Boundary terms in a cluster bound for the spinless t–V model on the dimerized chain at n = 1/2

Spinless fermions move on an infinite one-dimensional lattice with sites A and B in each cell. Each cell's bonds, with the far end's cell offset in brackets, are of two types:
  α (strong): A–B, with t = 1, V = 6
  β (weak): B–A(1), with t = 0.7, V = 4.2
Each site has two bonds.

  H = Σ_bonds [−t T_ij + V q_i q_j],

with T_ij = c†_i c_j + h.c. and q_i = n_i − ½. There are n = 1/2 fermions per site, or 1 per cell, and e is the ground-state energy per site.

Take the cluster A0 B0 A1 B1 A2 B2 A3 B3 A4, with sites numbered 1 to 9 in that order. Sites are named by position, so B1 is site B of cell 1. Which equalities between the means of equivalent operators raise its lower bound on e most, starting from equal weights?

Bounds are rounded outwards (lower ones down, upper ones up). Gaps and percentages come from the printed numbers.

Averaging a ground state over the lattice's symmetries keeps its energy and gives equivalent terms equal means. All sites are equivalent. So if a cluster operator h has the same total coefficient, for each type of term, as one cell of H, then 2e = ⟨h⟩, which is at least the lowest level λ of h over all sectors of particle number. Particle–hole symmetry makes a chemical potential unnecessary. A cluster's means refer to the lowest state of h, or to a mixture if there are several. The cluster has the bonds α 12 34 56 78, β 23 45 67 89. Equal weights give
  h = −0.25(T_12 + T_34 + T_56 + T_78) − 0.175(T_23 + T_45 + T_67 + T_89) + 1.5(q_1 q_2 + q_3 q_4 + q_5 q_6 + q_7 q_8) + 1.05(q_2 q_3 + q_4 q_5 + q_6 q_7 + q_8 q_9),
and e ≥ −1.47157. The largest sector has 126 states. Some of the means that should agree are (uncertified)
  T_12 0.780, T_34 0.610, T_56 0.537, T_78 0.449;
  q_1 q_2 −0.246, q_3 q_4 −0.241, q_5 q_6 −0.239, q_7 q_8 −0.225;
  T_23 0.162, T_45 0.181, T_67 0.208, T_89 0.390;
  q_2 q_3 −0.147, q_4 q_5 −0.171, q_6 q_7 −0.188, q_8 q_9 −0.219.

Upper bounds come from trial states. Uncorrelated sites, filled at random, have energy 0. A Hartree–Fock state (densities that differ by up to 0.87 on equivalent sites) gives e ≤ −1.42782. A matrix-product state of bond dimension 16 gives e ≤ −1.43556. A gap is the distance from a lower bound to −1.43556, relative to the energy 1.43556 gained over the uncorrelated sites.

If operators F and G are equivalent in the lattice, a multiple of F − G may be added to h, and the best one forces ⟨F⟩ = ⟨G⟩. For the five types of operator whose means disagree most, among simple ones on up to three orbitals, imposing just the most violated relation gives
  T_12 − T_78, with mean 0.331: e ≥ −1.46105;
  T_89 − T_23, with mean 0.228: e ≥ −1.46707;
  q_2 q_3 − q_8 q_9, with mean 0.072: e ≥ −1.46055;
  q_5 q_9 − q_2 q_6, with mean 0.058: e ≥ −1.46620;
  q_2 q_5 − q_6 q_9, with mean 0.058: e ≥ −1.46623.
Each step below makes such trials and keeps the best, reoptimizing all coefficients. An arrow is a translation, and ~ another symmetry.
step | F | G | their sites | ⟨F⟩, ⟨G⟩ before | both after | lower bound | its rise as a share of the starting gap
1 | q_2 q_3 | q_8 q_9 | B0 A1 → B3 A4 | −0.147, −0.219 | −0.184 | −1.46055 | 31%
2 | q_3 T_24 | q_8 T_79 | A1 B0 B1 ~ B3 A3 A4 | −0.027, −0.062 | −0.039 | −1.45772 | 7.9%
3 | T_12 | T_34 | A0 B0 → A1 B1 | 0.646, 0.543 | 0.579 | −1.45541 | 6.4%
4 | q_3 q_6 | q_1 q_4 | A1 B2 → A0 B1 | −0.156, −0.182 | −0.173 | −1.45231 | 8.6%
5 | q_3 q_8 | q_1 q_6 | A1 B3 → A0 B2 | −0.141, −0.171 | −0.156 | −1.44873 | 10%
6 | q_6 T_24 | q_5 T_79 | B2 B0 B1 ~ A2 A3 A4 | −0.006, −0.024 | −0.013 | −1.44779 | 2.6%
7 | q_6 q_8 | q_2 q_4 | B2 B3 → B0 B1 | 0.171, 0.163 | 0.166 | −1.44738 | 1.1%
8 | q_1 q_3 | q_5 q_7 | A0 A1 → A2 A3 | 0.171, 0.164 | 0.167 | −1.44658 | 2.2%
9 | q_4 T_13 | q_6 T_35 | B1 A0 A1 → B2 A1 A2 | 0.033, 0.026 | 0.030 | −1.44635 | 0.6%
10 | T_58 | T_36 | A2 B3 → A1 B2 | −0.066, −0.079 | −0.074 | −1.44632 | 0.1%
11 | T_78 | T_56 | A3 B3 → A2 B2 | 0.580, 0.570 | 0.574 | −1.44628 | 0.1%
12 | q_1 q_7 | q_3 q_9 | A0 A3 → A1 A4 | 0.157, 0.152 | 0.155 | −1.44619 | 0.2%

At step 4 the largest mismatch, 0.084 between T_36 and T_14, would have gained 0.00132, against 0.00310 for the one kept. Steps 2, 4, 5, 6, 7, 8, 9, 10 and 12 bring in operators that h did not contain. Rounded to three decimals, the final certificate adds to h
  0.861(q_2 q_3 − q_8 q_9) + 0.393(q_3 T_24 − q_8 T_79) + 0.162(T_12 − T_34) + 0.768(q_3 q_6 − q_1 q_4) + 0.318(q_3 q_8 − q_1 q_6) + 0.303(q_6 T_24 − q_5 T_79) + 0.548(q_6 q_8 − q_2 q_4) + 0.431(q_1 q_3 − q_5 q_7) + 0.145(q_4 T_13 − q_6 T_35) + 0.009(T_58 − T_36) + 0.044(T_78 − T_56) + 0.077(q_1 q_7 − q_3 q_9).
With 0, 1, 2, … fermions the lowest levels are about 2.55, −0.02, −1.47, −2.73, −2.892, −2.892, −2.73, −1.47, −0.02, 2.55. The proved minimum gives e ≥ −2.89238/2 = −1.44619.

Optimizing the weights of H's terms imposes 12 relations and gives −1.44554. Whole families add to that:
family | more relations | lower bound | share of that gap closed
+ q_k T_ij | 72 | −1.44551 | 0.3%
+ q_i q_j | 18 | −1.44552 | 0.2%
+ the families on up to two orbitals together | 24 | −1.44552 | 0.2%
+ the families on up to three orbitals together | 96 | −1.44551 | 0.3%
The single families' largest mismatches at the optimized weights are q_5 T_24 0.0164 against q_6 T_79 0.0158; q_5 q_9 0.157 against q_3 q_7 0.156.
The family T_ij, with six relations, gains next to nothing alone and has no row. The last row took 2 s from a warm start, and the twelve chosen relations reach 97% of its gain over their starting point.

The gap 0.00995 of the best bound splits among the terms of H by the difference of their uncertified means:
term | coefficient per site | mean in the bound | in the best trial state | part of the gap
T_ij on α bonds | −0.5 | 0.57242 | 0.52165 | 0.02539
q_i q_j on α bonds | 3 | −0.23984 | −0.23989 | −0.00015
T_ij on β bonds | −0.35 | 0.18831 | 0.18831 | 0.00000
q_i q_j on β bonds | 2.1 | −0.17803 | −0.18532 | −0.01531
These approximate parts add up to 0.00993.

Result: −1.44551 ≤ e ≤ −1.43556, a gap of 0.69%. The lower bound comes from adding the family q_k T_ij, by a separate certificate that is not shown.